Bose–Bose mixture on the fishbone chain at filling 1/2 + 1/2

Each site of the infinite fishbone chain (a backbone of A sites, each with two B sites hanging from it) holds any number of bosons a and b, with n = n_a + n_b. An A site (1/3 of all) has 2 backbone bonds and 2 side bonds, and a B site has 1 side bond.
H = −Σ_backbone K_ij − Σ_side K_ij + Σ u_i, with K_ij = a_i†a_j + b_i†b_j + h.c. and u = ¾n_a(n_a − 1) + ¾n_b(n_b − 1) − (3/8)n_a n_b.
Bound e, the lowest energy per site at mean density ⟨n_a⟩ = 1/2 and ⟨n_b⟩ = 1/2.

Bounds and percentage ranges are rounded outwards (lower ends down, upper ends up), and the tail's coefficients down. Gaps and other percentages come from the printed numbers.

Anderson's bound writes H as a sum of overlapping cluster Hamiltonians h, each at least its lowest level. A chemical potential handles the density: replacing u by v = u + 2.1n shifts e by 2.1. Each h conserves N = Σ n, so small N can be diagonalized (levels at or near the minimum are rounded down, to certified floors). For the tail of large N, h is bounded by a sum of one-site floors, since ±K_ij ≤ n_i + n_j, and minimizing over the composition gives u ≥ (9/32)n² − ¾n.
A backbone bond has h = −K₁₂ + ¼(v₁ + v₂). On |a, b⟩, |ab, 0⟩ (symmetrized) it is [1.05, −2; −2, 0.95625]. For N = 0…13 the lowest levels, with their (N_a, N_b), are 0, −0.475 (1, 0), −0.997 (1, 1), −1.341 (2, 1), −1.732 (2, 2), −1.941 (3, 2), −2.198 (3, 3), −2.272 (4, 3), −2.3928 (4, 4), −2.33 (5, 4), −2.315 (5, 5), −2.115 (6, 5), −1.962 (6, 6), −1.625 (7, 6). For whole n the floor is 0.070312n² − 0.6625n ≥ 0.3n − 3.2923 on each end, so h ≥ 0.3N − 6.5846, which is at least −2.3846 from N = 14 on.
A side bond, from A to B, has h = −K₁₂ + ¼v₁ + v₂. On |0, ab⟩, |b, a⟩, |a, b⟩, |ab, 0⟩ it is [3.825, −1, −1, 0; −1, 21/8, 0, −1; −1, 0, 21/8, −1; 0, −1, −1, 0.95625]. For N = 0…3 the lowest levels, with their (N_a, N_b), are 0, 0.04 (1, 0), 0.003 (1, 1), 0.252 (2, 1), and none is below 0.425 from there to N = 9. For whole n the floor is 0.070312n² − 0.6625n ≥ 0.7n − 6.5938 on A and 0.28125n² + 0.35n ≥ 0.7n − 0.06875 on B, so h ≥ 0.7N − 6.66255, which is at least 0.3374 from N = 10 on.
So e ≥ −2.1 + 1/3 × (−2.3928) + 2/3 × 0 ≥ −2.898.

Trial states bound e from above. The best Gutzwiller product of one-site states that was found has probabilities P(0), P(1), … ≈ 0.090, 0.251, 0.308, 0.216, 0.097, 0.030, 0.007, 0.001, <0.001, … with |⟨a⟩| = 1.01 and |⟨b⟩| = 1.01 on A, and 0.629, 0.301, 0.062, 0.007, 0.001, <0.001, … with |⟨a⟩| = 0.47 and |⟨b⟩| = 0.47 on B. From its unrounded amplitudes, on-site energy 0.2733 and hopping −2.6237 give e ≤ −2.350. Products of clusters of 2 and 1 sites, holding 1/2 of the side bonds, give −2.356. Matrix-product states of bond dimension 2, 4 and 8 give −2.377, −2.395 and −2.399.

In the table, a cluster's bonds first have equal weights within a class, each with its share of its ends. Then each u, n_a, n_b and bond gets its own weight. The chemical potential is optimized for every entry. Sectors up to the listed N are certified one by one, on symmetric states, which hold the lowest level by Perron–Frobenius. An asterisk means that the tail's floor is reached, so a higher N could do better. Gaps from the reweighted bounds to −2.399 are relative to T = 2.63, the size of the hopping energy in the matrix-product state.
clusters | sites | N ≤ | states in the largest sector | e ≥ (equal) | e ≥ (reweighted) | gap | seconds
bonds | 2, 2 | 18 | 100 | −2.897 | −2.590* | 7.3% | 2
pairs of adjacent bonds of one class | 3, 3 | 22 | 3060 | −2.834 | −2.519* | 4.6% | 24

For the pairs of adjacent bonds of one class, leaving the weights of n or of u unoptimized gives −2.602 or −2.548. With all weights free, also making equivalent sites agree on every P(n) up to n = 4 gives −2.502. Thus −2.502 ≤ e ≤ −2.399, and the Gutzwiller bound is too high by 1.8% to 5.8% of T.

With the hopping scaled by s, using reweighted bonds:
s | e ≥ | Gutzwiller e ≤
1/4 | −0.636 | −0.499
1/2 | −1.263 (limited by the tail) | −1.071
3/4 | −1.915 (limited by the tail) | −1.700
5/4 | −3.247 (limited by the tail) | −3.010
3/2 | −3.924 (limited by the tail) | −3.676
2 | −5.286 (limited by the tail) | −5.019
As e is concave in s, the true hopping energy at s = 1 is at least (−5.286 + 2.399)/1 = −2.887 and at most (−2.399 + 0.636)/0.75 < −2.350.